Three bosons in a triple well, in one dimension

Three bosons (ħ = m = 1) move in the continuum on the whole line, in the potential v(x) = −4 exp(−(x + 3)²/0.5625) − 4.5 exp(−x²/0.5625) − 4 exp(−(x − 3)²/0.5625). They have the softened dipolar repulsion w(r) = 1/(r² + 1)^(3/2). E is the lowest level, and E′ the second level.

Bounds, including those on v, orbital energies and Onsager's cost, are rounded outwards (lower ones down, upper ones up). Gaps and the percentage recovered come from the printed numbers.

Cutting the line at ±7 with Neumann conditions can only lower E, and v ≥ −0.001 outside. With one, two or three particles out there, their repulsion dropped and the rest bounded as below, the energy is at least −5.252 − 0.001 = −5.253, −2.838 − 2 × 0.001 = −2.840 or −3 × 0.001 = −0.003. So a lower bound for |x| < 7 holds on the whole line, up to −5.253.

Inside the cuts, orbitals 1 to 3 have energies of at least −2.838, −2.450, −2.448. Dropping w gives E ≥ −3 × 2.838 = −8.514.

Onsager: w is positive definite, so the three particles with countercharges 0.7, 1.1 and 0.7 at −3, 0 and 3 have energy ≥ 0, self-terms included. In place of their repulsion, v gains 0.7w(|x + 3|) + 1.1w(|x|) + 0.7w(|x − 3|), at a cost of ½(3 + 0.7² + 1.1² + 0.7²)w(0) + 1.54w(3) + 0.49w(6) ≤ 2.646. The new levels inside the cuts give E ≥ −3 × 1.906 − 2.646 = −8.364, recovering 17% of w's effect (about 0.860).

A preliminary trial state gives E ≤ −7.65. Bazley's inequality w ≥ P[P(w + c)⁻¹P]⁻¹P − c holds for any projection P and shift c > 0. If P keeps the orbital products with energy under the cutoff −7.65 + 3c, all others stay at or above −7.65, and a finite matrix gives the bound. Projected singly, the pairs in the orbitals (1,1,1), even or odd under exchange, would trade means for harmonic means:
pair | number | ⟨w⟩ | 1/⟨1/(w + 0.1)⟩ − 0.1
(1,1) even | 3 | 0.720 | 0.592
First order is about −8.514 + 3 × 0.720 ≈ −6.354. The cutoff −7.35 keeps six states and gives −7.666. The best trial state's main configurations in the first eight orbitals have these uncertified weights.
orbitals | energy | in that matrix's lowest state | in the best trial state
(1,2,2) | −2.838 − 2 × 2.450 = −7.738 | 0.4830 | 0.4852
(1,3,3) | −2.838 − 2 × 2.448 = −7.734 | 0.4629 | 0.4695
(1,1,3) | −2 × 2.838 − 2.448 = −8.124 | 0.0534 | 0.0418
(3,3,3) | −3 × 2.448 = −7.344 | left out | 0.0020
(2,2,3) | −2 × 2.450 − 2.448 = −7.348 | left out | 0.0007
(1,1,1) | −3 × 2.838 = −8.514 | 0.0007 | 0.0005
all others | – | under 0.0005 | 0.0003

Rayleigh–Ritz with walls at ±7 gives upper bounds, and gaps are relative to w's effect, 0.860.
c | cutoff | Neumann states | lower | upper | gap | time
0.1 | −7.35 | 6 | −7.666 | −7.650 | 1.9% | 30 ms
0.7 | −5.55 | 15 | −7.6560 | −7.6534 | 0.30% | 30 ms
1 | −4.65 | 40 | −7.6547 | −7.6536 | 0.13% | 30 ms
2 | −1.65 | 139 | −7.654041 | −7.653951 | 0.010% | 40 ms
3 | 1.35 | 353 | −7.653995 | −7.653966 | 0.0034% | 70 ms
5 | 7.35 | 1015 | −7.6539792 | −7.6539723 | 0.00080% | 0.40 s
So −7.6539792 ≤ E ≤ −7.6539723. The trial state has ⟨Σw⟩ ≈ 0.0950 and largest natural occupations 1.232, 0.972, 0.796, under 0.001, with 0.993, 1.014 and 0.993 particles nearest to x = −3, 0 and 3.

The same method encloses the other states.
state | bound without w (inside the cuts) | main orbitals and weight | lower | upper | minus E
second level | −8.126 | (1,1,2), over 99% | −7.32961 | −7.32927 | [0.3243623, 0.3247092]
third level | −8.124 | (1,1,3), 93% | −7.32708 | −7.32674 | [0.3268923, 0.3272392]

Other repulsions give:
w | E | E′ − E
0.1/(r² + 1)^(3/2) | [−8.29668, −8.29657] | [0.25324, 0.25340]
0.25/(r² + 1)^(3/2) | [−7.99495, −7.99451] | [0.07158, 0.07222]
0.5/(r² + 1)^(3/2) | [−7.75245, −7.75193] | [0.02815, 0.02938]
1.5/(r² + 1)^(3/2) | [−7.60904, −7.60901] | [0.66341, 0.66704]